A spin-8 Bose gas with collision energies 9, 2, 3, 7, 4, 7, 0, 1, 6: bounds for all particle numbers

N bosons of spin f = 8 share one spatial mode, so each has 17 states. With n_F the number of pairs of total spin F = 0, 2, 4, 6, 8, 10, 12, 14, 16,
H = 9 n₀ + 2 n₂ + 3 n₄ + 7 n₆ + 4 n₈ + 7 n₁₀ + n₁₄ + 6 n₁₆.
Bound the ground-state energy E_N for every N, and the energy per pair e = lim 2E_N/N².

Bounds are rounded outwards (lower ones down, upper ones up), and the certificate's constant and x_F terms down. Gaps and percentages come from the printed numbers, and pair fractions are rounded to sum to 1.

The energy per pair is linear in the fractions x_F of pairs with each F, and any condensate bounds it from above. In one Zeeman state the x_F are squared Clebsch–Gordan coefficients, and the energies are about 6 for |8⟩, 3.581 for |7⟩, 2.654 for |6⟩, 4.206 for |5⟩, 3.984 for |4⟩, 4.528 for |3⟩, 4.123 for |2⟩, 3.915 for |1⟩ and 4.280 for |0⟩. The lowest has x = (0, 0, 0, 0, 0, 0, 91/261, 70/279, 360/899). Among all superpositions of two Zeeman states, the following have the two lowest interior minima. The state √p |6⟩ + √(1 − p) |−3⟩ has at most 2.6536 p² + 4.5282 (1 − p)² + 3.8906 p(1 − p), which is at most 2.502 at p = 0.785. The state √p |6⟩ + √(1 − p) |2⟩ has at most 2.6536 p² + 4.1233 (1 − p)² + 5.1653 p(1 − p), which is at most 2.651 at p = 0.956. Varying all 17 amplitudes gives e ≤ 2.501, with x ≈ (0, 0.0023, 0.0805, 0.0122, 0.1002, 0.0128, 0.3405, 0.2061, 0.2454).

For k = 1, …, 16, the rank-k multipole's square, N + 2 Σ R_k(F) n_F with the 6j symbol R_k(F) = 17{8 8 F; 8 8 k}, isn't negative. So G_k = Σ R_k(F) x_F ≥ −1/(N − 1), which tends to 0. Minimizing over the x_F under such conditions bounds e from below. Start from e ≥ 0 at x₁₂ = 1, and each time impose the violated one that gains most. Only the closest runners-up are named, and bounds come from the unrounded minima.
1. G₃ = (−1596 x₀ − 1211 x₂ − 469 x₄ + 301 x₆ + 714 x₈ + 505 x₁₀ − 231 x₁₂ − 735 x₁₄ + 784 x₁₆)/1596 is −11/76 there. Imposing G₃ ≥ 0 gives e ≥ 0.977, at x₈ = 11/45 and x₁₂ = 34/45. In its place, G₂ (which was −0.49) would give 0.720, G₇ (which was −0.31) would give 0.442 and G₆ (which was −0.21) would give 0.380.
2. G₇ = (−511290 x₀ − 27807 x₂ + 214705 x₄ − 106035 x₆ − 79875 x₈ + 162565 x₁₀ − 159159 x₁₂ + 200265 x₁₄ + 16900 x₁₆)/511290 is −0.273 there. Imposing G₇ ≥ 0 gives e ≥ 2.068, at x₈ ≈ 0.430, x₁₂ ≈ 0.222 and x₁₄ ≈ 0.348. In its place, G₂ (which was −0.41) would give 2.049, G₈ (which was −0.059) would give 1.403 and G₆ (which was −0.075) would give 1.250.
3. G₂ = (2280 x₀ + 1999 x₂ + 1390 x₄ + 565 x₆ − 300 x₈ − 965 x₁₀ − 1126 x₁₂ − 415 x₁₄ + 1600 x₁₆)/2280 is −0.230 there. Imposing G₂ ≥ 0 gives e ≥ 2.375, at x₄ ≈ 0.328, x₈ ≈ 0.341, x₁₂ ≈ 0.305 and x₁₄ ≈ 0.026. In its place, G₁₁ (which was −0.080) would give 2.237.
4. G₈ = (56810 x₀ − 7475 x₂ − 15755 x₄ + 20065 x₆ − 12219 x₈ + 3133 x₁₀ − 455 x₁₂ + 16393 x₁₄ + 676 x₁₆)/56810 is −0.159 there. Imposing G₈ ≥ 0 gives e ≥ 2.390, at x₄ ≈ 0.102, x₈ ≈ 0.130, x₁₂ ≈ 0.344, x₁₄ ≈ 0.196 and x₁₆ ≈ 0.228. In its place, G₁₁ (which was −0.16) would give 2.390.
All 16 now hold. As Σ x_F = 1,
9 x₀ + 2 x₂ + 3 x₄ + 7 x₆ + 4 x₈ + 7 x₁₀ + x₁₄ + 6 x₁₆ ≥ 2.3904 + 5.127 G₃ + 3.059 G₇ + 1.408 G₂ + 0.09878 G₈ + 13.2888 x₀ + 2.4447 x₂ + 3.8932 x₆ + 2.6052 x₁₀,
so for every N, 2.3904 N(N − 1) − 9.69278 N ≤ 2E_N ≤ 2.501 N(N − 1). This certificate is rounded.

Unrounded, the best condensate has, for k ≤ 8, G₁ ≈ 0.21, G₂ ≈ 0.0021, G₃ ≈ 0.0021, G₄ ≈ 0.10, G₅ ≈ 0.14, G₆ ≈ 0.018, G₇ ≈ 0.0024, G₈ ≈ 0.020. With its energy rounded up to 2.501, the excess of 0.1106 over 2.3904 comes from the certificate's terms (multiplier times value in the unrounded state), led by 3.8932·0.0122 for x₆ (43%), 2.6052·0.0128 for x₁₀ (30%), 5.127·0.00210 for G₃ (10%), 3.059·0.00242 for G₇ (7%) and 2.4447·0.00234 for x₂ (5%).

Any q of the bosons have at least the q-particle ground energy, so that energy per pair also bounds e. It can be taken for the plain H, or after subtracting the best multiples of the G_k.
q | levels | e ≥, plain | e ≥, with G_k | gap | time
2 | 9 | 0.000 | 2.390 | 8.6% | 2 ms
3 | 41 | 0.863 | 2.390 | 8.6% | 0.2 s
4 | 177 | 1.518 | 2.392 | 8.5% | 0.8 s
Gaps are shares of 193/51 − 2.501, the gain over the mean pair energy. So 2.392 ≤ e ≤ 2.501, with the lower bound from the row q = 4, whose own certificate isn't printed. With the energy capped at that upper bound, the linear program proves that the optimal condensate has x₀ ≤ 0.009 and a spin per boson, √(72 G₁), of 2.71 to 5.93.

At finite N, the bounds on E_N are:
N | ≥ (same certificate) | ≥ (linear program at this N) | ≤ (diagonalization) | ≤ (condensate)
4 | −5.1 | 1.4 | 9.2 | 15.1
5 | −0.4 | 3.8 | 17.3 | 25.1
6 | 6.7 | 10.7 | 28.8 | 37.6
8 | 28.1 | 32.7 | 59.1 | 70.1